Rydberg blockade on a 40-site patch of the honeycomb lattice, at detuning Δ = 1.5

40 atoms sit on a triangular grid of spacing 1 (dots are empty):
   .   .   1   .   2   3   .   4   .   .
 .   5   .   6   7   .   8   9   .  10   .
   .  11  12   .  13  14   .  15  16   .
17  18   .  19  20   .  21  22   .  23  24
   .  25  26   .  27  28   .  29  30   .
 .   .   .  31  32   .  33  34   .   .   .
   .   .  35   .  36  37   .  38   .   .
 .   .   .  39   .   .   .  40   .   .   .
A radius of 2.3 blockades 173 pairs. No such pair may be doubly excited. In units of half the Rabi frequency, H = −Σ σˣᵢ − Δk on the allowed configurations, where k counts excited atoms and Δ = 1.5. Bound the lowest energy E₀.

Bounds, including those on Hψ/ψ, ⟨k⟩ and the cliques' levels, are rounded outwards (lower ones down, upper ones up). Widths come from the printed bounds.

Keeping the blockade only inside the cliques {1,2,6,7}, {3,4,8,9}, {5,17}, {10,24}, {11,12,18,19,25,26}, {13,14,20,21,27,28}, {15,16,22,23,29,30}, {31,32,35,36,39}, {33,34,37,38,40} enlarges the space, which can only lower the energy. Each clique is then a superatom whose drive grows as √size, with lowest level −(1.5 + √(2.25 + 4×6))/2 > −3.312, −(1.5 + √(2.25 + 4×5))/2 > −3.109, −(1.5 + √(2.25 + 4×4))/2 > −2.887 and −(1.5 + √(2.25 + 4×2))/2 > −2.351, so E₀ ≥ −3×3.312 − 2×3.109 − 2×2.887 − 2×2.351 = −26.63.

Off-diagonal elements are ≤ 0, so E₀ ≥ min Hψ/ψ for any ψ > 0 (Barta). The N(k) configurations with k excitations leave at most F(k) atoms free to be excited. Take ψ = 0.67ᵏ. Then Hψ/ψ (last column) is lowest for an excited set that leaves the most free:
k | N | such a set | F | −k/0.67 − 1.5k − 0.67F ≥
0 | 1 | {} | 40 | −26.8
1 | 40 | {17} | 35 | −26.45
2 | 607 | {1,17} | 30 | −26.09
3 | 4490 | {1,17,24} | 25 | −25.73
4 | 17,354 | {1,17,26,39} | 21 | −26.05
5 | 34,994 | {1,17,24,26,39} | 16 | −25.69
6 | 34,951 | {1,3,10,17,30,40} | 11 | −25.33
7 | 15,606 | {1,3,10,17,21,30,40} | 7 | −25.64
8 | 2488 | {1,3,10,17,19,21,30,40} | 3 | −25.96
9 | 76 | {1,3,10,17,19,21,30,35,37} | 0 | −26.94
So this ψ gives E₀ ≥ −26.94. From above, ψ = 0.7ᵏ weights the rows by N×0.49ᵏ ≈ 1, 19.6, 146, 528, 1000, 988, 484, 106, 8.27, 0.124. The unrounded weights give ⟨k⟩ ≥ 4.4341, so E₀ ≤ −(1.5 + 2/0.7)⟨k⟩ ≤ −19.32.

Now let ψ be any function of k. Barta gives E₀ ≥ −25.67 if every ratio r(k) = ψ(k+1)/ψ(k) has F(k)r(k) ≤ 25.67 − 1.5k − k/r(k−1). Rounding each down:
  r(0) = 25.67/40 → 0.6417
  r(1) = (25.67 − 1.5 − 1/0.6417)/35 → 0.646
  r(2) = (25.67 − 3 − 2/0.646)/30 → 0.6524
  r(3) = (25.67 − 4.5 − 3/0.6524)/25 → 0.6628
  r(4) = (25.67 − 6 − 4/0.6628)/21 → 0.6492
  r(5) = (25.67 − 7.5 − 5/0.6492)/16 → 0.6542
  r(6) = (25.67 − 9 − 6/0.6542)/11 → 0.6816
  r(7) = (25.67 − 10.5 − 7/0.6816)/7 → 0.7
  r(8) = (25.67 − 12 − 8/0.7)/3 → 0.7471
and finally 25.67 − 13.5 − 9/0.7471 ≈ 0.12 ≥ 0. This is a tridiagonal eigenproblem with squared off-diagonals (k+1)F(k) = 40, 70, 90, 100, 105, 96, 77, 56, 27. Rayleigh's upper bound replaces F(k) by its mean (k+1)N(k+1)/N(k), giving 40, 2²×607/40 ≈ 60.7, 3²×4490/607 ≈ 66.6, 4²×17354/4490 ≈ 61.8, 5²×34994/17354 ≈ 50.4, 6²×34951/34994 ≈ 36.0, 7²×15606/34951 ≈ 21.9, 8²×2488/15606 ≈ 10.2, 9²×76/2488 ≈ 2.47.

Barta's and Rayleigh's bounds, each optimized separately, with parameters counted after symmetry and widths relative to the 7.0948 that driving provably gains below −13.5:
  ψ(k), from the two tridiagonal eigenvalues (9 parameters): [−25.6673, −19.4406], 88%
  a factor per excited atom (20 parameters, 0.8 s): [−25.5157, −20.3184], 73%
  × a function of k (28 parameters, 4 s): [−23.7922, −20.3574], 48%
  × a factor per free atom (47 parameters, 6 s): [−21.6289, −20.5488], 15%
  eigenvector (all 110,607 configurations, 1 s): [−20.5949, −20.5948]

Eigenvectors also give E₀ ≥ −19.3352 at Δ = 1.25 and −21.9778 at 1.75. By concavity in Δ, the ground state's ⟨k⟩ lies between 4(20.5948 − 19.3352) = 5.0384 and 4(21.9778 − 20.5948) = 5.532.